Contact forces on a line: energy bounds for AAABBB with masses 1 : 6

Particles on a continuous line, at zero total momentum, have H = Σpᵢ²/2mᵢ − Σgᵢⱼ δ(xᵢ − xⱼ), with ħ = 1, masses m_A = 1 and m_B = 6, and couplings g_AA = 0, g_AB = 3 and g_BB = 2. Like particles are bosons. Bound the bottom E of the spectrum of AAABBB, and test its stability.

Bounds given as decimals are rounded outwards (lower ones down, upper ones up), and decimal values of ε down. Percentages come from the printed numbers.

Pairs. If the kinetic energy is shared out as Σaᵢⱼpᵢⱼ², with pᵢⱼ conjugate to xᵢ − xⱼ, each attractive pair contributes at least −g²/4a. With μ the reduced mass, the naive a = 1/(10μ) drops the pairs' overall motion, and Hall and Post's a = (mᵢ + mⱼ)/(2μΣm) does not. Their optimized version also mixes spectators' momenta into each pᵢⱼ (particles are numbered alphabetically). Percentages are gaps to the best upper bound, relative to its size.
The attractive pairs AB and BB get a = (7/60, 1/30) and E ≥ 9 × (−135/7) + 3 × (−30) = −1845/7 (152%), or a = (7/36, 2/21) and E ≥ 9 × (−81/7) + 3 × (−21/2) = −1899/14 (30%). With p₁₄ = (p₁ − p₄)/2 − (50/137)(p₂ + p₃) − (91/274)(p₅ + p₆) and p₄₅ = (p₄ − p₅)/2, the shares can be a = (0.22274, 0.085998), rounded down, and E ≥ −125.8 (20%).

Orderings. Cut space into the orderings of the particles, and split each contact's g into shares y and y′ for the two orderings that meet there. In one ordering, give the particles numbers u that step up by y from left to right. Completing the squares |∂ᵢΨ + 2mᵢuᵢΨ|², with Σmu shifted to 0, absorbs those shares and leaves the energy ε = −2[Σmu² − (Σmu)²/Σm], so E ≥ min ε. One choice is y = g/2. Another is Barta's, 2mᵢuᵢ = −∂ᵢ ln ψ for ψ = exp(−Σκᵢⱼ|xᵢ − xⱼ|) with κ = μg, and then ε is ψ's local energy. Mirror images are counted together.
Here κ = 0 (AA), 18/7 (AB) and 6 (BB).
ordering | ε for y = g/2 | 2mu from ψ | its ε
AAABBB | −393/7 | −54/7, −54/7, −54/7, −30/7, 54/7, 138/7 | −897/7
AABABB | −1101/7 | −54/7, −54/7, −66/7, −18/7, 54/7, 138/7 | −753/7
AABBAB | −2995/21 | −54/7, −54/7, −66/7, 18/7, 18/7, 138/7 | −5055/49
AABBBA | −1279/21 | −54/7, −54/7, −66/7, 18/7, 102/7, 54/7 | −5631/49
ABAABB | −933/7 | −54/7, −102/7, −18/7, −18/7, 54/7, 138/7 | −4479/49
ABABAB | −1845/7 | −54/7, −102/7, −18/7, 18/7, 18/7, 138/7 | −87
ABABBA | −3247/21 | −54/7, −102/7, −18/7, 18/7, 102/7, 54/7 | −4839/49
ABBAAB | −2659/21 | −54/7, −102/7, −18/7, 18/7, 18/7, 138/7 | −87
BAAABB | −753/7 | −138/7, −18/7, −18/7, −18/7, 54/7, 138/7 | −3903/49
BAABAB | −1605/7 | −138/7, −18/7, −18/7, 18/7, 18/7, 138/7 | −3687/49
Halving is limited by ABABAB, where u = (0, 3/2, 3, 9/2, 6, 15/2) and E ≥ −2[1035/2 − 90²/21] = −1845/7 (152%). Barta's choice is limited by AAABBB, and gives E ≥ −897/7 (23%).

Best shares. Maximizing min ε, with y + y′ ≥ g at each contact, is a convex problem, whose solution is rounded here. The last column compares its multipliers with the orderings' probabilities in the best one-term trial state, each rounded so that they add up to 1.
ordering | y | ε | probability
AAABBB | 0, 0, 2.967, 1, 1 | −105.0 | 0.118 / 0.100
AABABB | 0, 2.524, 0.033, 1.682, 1 | −105.0 | 0.091 / 0.084
AABBAB | 0, 2.636, 1, 1.318, 0.433 | −105.0 | 0.106 / 0.103
AABBBA | 0, 2.775, 1, 1, 2.567 | −105.0 | 0.307 / 0.291
ABAABB | 2.135, 0.476, 0, 1.837, 1 | −104.9 | 0.050 / 0.055
ABABAB | 2.219, 0.364, 1.328, 1.163, 0.551 | −105.0 | 0.059 / 0.067
ABABBA | 2.331, 0.225, 1.5, 1, 2.449 | −105.0 | 0.179 / 0.190
ABBAAB | 2.332, 1, 1.672, 0, 0.669 | −105.0 | 0.057 / 0.067
BAAABB | 0.865, 0, 0, 1.978, 1 | −105.0 | 0.015 / 0.019
BAABAB | 0.781, 0, 1.5, 1.022, 0.668 | −104.9 | 0.018 / 0.024
So E ≥ −105.0, and with six decimals in y, E ≥ −104.94 (0.45%, 0.1 s).

Upper bounds. The state exp(−Σ c × gap between neighbours) is continuous if each rate c depends only on the two groups that the gap separates, and an ordering then has weight Π1/c, as does its mirror image.
Barta's ψ has c = 54/7 (A|AABBB), 138/7 (B|AAABB), 108/7 (AA|ABBB), 156/7 (AB|AABB), 192/7 (BB|AAAB), 162/7 (AAA|BBB) and 174/7 (AAB|ABB), and the weighted mean of its ε gives E ≤ −103.7. Rates (7.4, 21, 15, 23, 28, 22, 26) give −104.17, and a sum of six such terms gives −104.47 (2.4 s).

Result. The same method bounds the fragments, whose energies are the break-up thresholds. For the whole cluster, −104.94 ≤ E ≤ −104.47. The thresholds obey E(AABBB) ≥ −77.34, E(ABBB) + E(AA) ≥ −50.31, E(AAABB) ≥ −44.91 and E(AABB) + E(AB) ≥ −35.52, and the rest are no lower than the last, so AAABBB is stable by at least 27.